Bounds on the spin states of a tetrahedron of two-orbital ions with four electrons

The cluster has eight orbitals and four electrons, with model parameters in eV:
- ions A, B, C and D: orbitals a and b at ε = 0, with a raised by 0.3; U = 4, J = 0.8
Each atom has Σ εᵢnᵢ + U Σ nᵢ↑nᵢ↓, plus Kanamori's (U − 5J/2)nᵢnⱼ − 2J Sᵢ·Sⱼ + J(c†ᵢ↑c†ᵢ↓cⱼ↓cⱼ↑ + h.c.) for each pair of its orbitals. The hopping −t Σσ (c†ᵢσ cⱼσ + h.c.) has t = 1 for A(a)–B(a), B(a)–C(a), C(a)–D(a), A(a)–D(a), A(a)–C(a) and B(a)–D(a).

E(S) is this finite model's lowest energy with total spin S. Which spin is lowest, and how much of the Hilbert space does a proof need?

Bounds are rounded outwards (lower ones down, upper ones up, after a tiny safety margin that can shift even round values). Differences and percentages come from the printed numbers.

Write n(s) for an atom with n electrons and spin s. The atomic multiplets used below are
- A, B, C and D: 0(0) at 0; 1(1/2) at 0 and 0.3; 2(1) at 1.9; 2(0) at 3.446, 3.5 and 5.154; 3(1/2) at 8.6

Sort the states of spin S into classes by the multiplet on each atom, merging classes that differ by a symmetry of the bond pattern. If a state's parts have lengths xₖ, then ⟨H⟩ ≥ Σ fₖxₖ² − 2Σ τₖₗxₖxₗ, where fₖ is class k's atomic energy and τₖₗ, for l < k, is the norm of the hopping between two classes. So this comparison matrix's lowest eigenvalue bounds E(S) from below. H also conserves the parity of the electron count in each of {A(a), B(a), C(a), D(a)}, A(b), B(b), C(b) and D(b), so each parity sector can have its own matrix, and E(S) is at least the least of their bounds. Numerically a lowest state lies in (even, even, even, odd, odd) for S = 0, (even, odd, even, even, odd) for S = 1 and (odd, even, odd, odd, odd) for S = 2. There the matrix has eight classes for S = 0, eight classes for S = 1 and two classes for S = 2. Hopping within a class lowers f by the amount shown.

class | A B C D | f | τ to earlier rows, S = 0 | τ to earlier rows, S = 1 | τ to earlier rows, S = 2 | x² at the bound, S = 0 | true weight
1 | 1(1/2) 1(1/2) 1(1/2) 1(1/2) | 0.3 | no such state | no such state | – | – | –
2 | 1(1/2) 1(1/2) 1(1/2) 1(1/2) | 0.6 | – | – | no such state | 0.324 | 0.307
3 | 2(1) 1(1/2) 1(1/2) 0(0) | 1.9 | no such state | no such state | 1.73 to 1, 2.00 within | – | –
4 | 2(1) 1(1/2) 1(1/2) 0(0) | 2.2 | 1.73 to 2, 1.50 within | 1.73 to 2, 2.00 within | no such state | 0.364 | 0.427
5 | 2(0) 1(1/2) 1(1/2) 0(0) | 3.446 | 1.14 to 2, 0.987 to 4 | 1.14 to 2, 0.987 to 4 | no such state | 0.044 | 0.048
6 | 2(0) 1(1/2) 1(1/2) 0(0) | 3.8 | 1.73 to 2, 0.866 to 4, 0.570 to 5, 1.50 within | 1.41 to 2, 0.866 to 4, 0.570 to 5, 1.50 within | no such state | 0.138 | 0.074
7 | 2(1) 2(1) 0(0) 0(0) | 3.8 | 2.00 to 4 | 2.00 to 4 | no such state | 0.041 | 0.052
8 | 2(0) 1(1/2) 1(1/2) 0(0) | 5.154 | 1.64 to 2, 1.42 to 4, 0.822 to 6 | 1.64 to 2, 1.42 to 4, 0.822 to 6 | no such state | 0.059 | 0.062
9 | 2(1) 2(0) 0(0) 0(0) | 5.4 | no such state | 1.41 to 4, 1.41 to 6 | no such state | – | –
10 | 2(0) 2(0) 0(0) 0(0) | 7 | 2.00 to 6 | no such state | no such state | 0.007 | 0.005
11 | 3(1/2) 1(1/2) 0(0) 0(0) | 8.6 | 1.73 to 4, 1.00 to 6, 1.73 to 7, 1.00 to 10 | 1.73 to 4, 1.00 to 6, 1.41 to 7, 1.41 to 9 | no such state | 0.023 | 0.025

With their entries unrounded, the matrices' lowest eigenvalues are at least −3.4905, −3.7716 and −1.6436. Next, keep all states below a cut in f. Alone they give an upper bound. Keeping their coupling to the rest, whose own block is replaced by floors from its comparison matrix, gives a lower bound. For S = 0 the cuts keep 30, 80, 230 and 326 of 336 states. The last row is a verified diagonalization, and the others took 1.1 s in all.

method | E(0) | E(1) | E(2)
classes by charge alone | ≥ −5.2710 | ≥ −4.4997 | ≥ −2.4066
classes by multiplet | ≥ −3.4905 | ≥ −3.7716 | ≥ −2.0165
classes by multiplet and parity | ≥ −3.4905 | ≥ −3.7716 | ≥ −2.0165
cut at 1 eV | [−3.491, 0.001] | [−3.772, 0.001] | [−2.017, 0.001]
cut at 3 eV | [−3.491, −1.082] | [−3.142, −1.295] | [−1.6436, −1.6435]
cut at 6 eV | [−3.124, −2.812] | [−3.119, −2.838] | [−1.6436, −1.6435]
cut at 10 eV | [−3.1231, −3.1230] | [−3.1190, −3.1189] | [−1.6436, −1.6435]
all states | [−3.12308, −3.12307] | [−3.11898, −3.11897] | [−1.64356, −1.64355]

For S = 0 the multiplet bound in the sector shown misses the last row's upper end by 0.36743 eV, or 12% of |E(0)|, which measures the gain from hopping. Making the true state's couplings between classes all negative changes nothing, so the slack comes from its parts not attaining the norms and floors. The ground state is a singlet, and the triplet is 4.09 to 4.11 meV higher. Given its upper bound, the rows down to the cut at 6 eV already exclude the other spins shown. Comparing the bounds by multiplet and parity with each other would wrongly favour S = 1.

With every hopping scaled, the bound by multiplet and parity and a numerical eigenvector give these brackets.

factor | E(0) | E(1) | E(2) | width/|E(0)|
0.25 | [−0.00001, 0.00001] | [−0.00001, 0.00001] | [−0.00001, 0.00001] | –
0.5 | [−0.735, −0.576] | [−0.810, −0.578] | [−0.31652, −0.31651] | 28%
1.5 | [−6.969, −5.929] | [−6.980, −5.922] | [−3.944, −3.090] | 18%
2 | [−10.936, −8.818] | [−10.351, −8.810] | [−5.908, −4.566] | 24%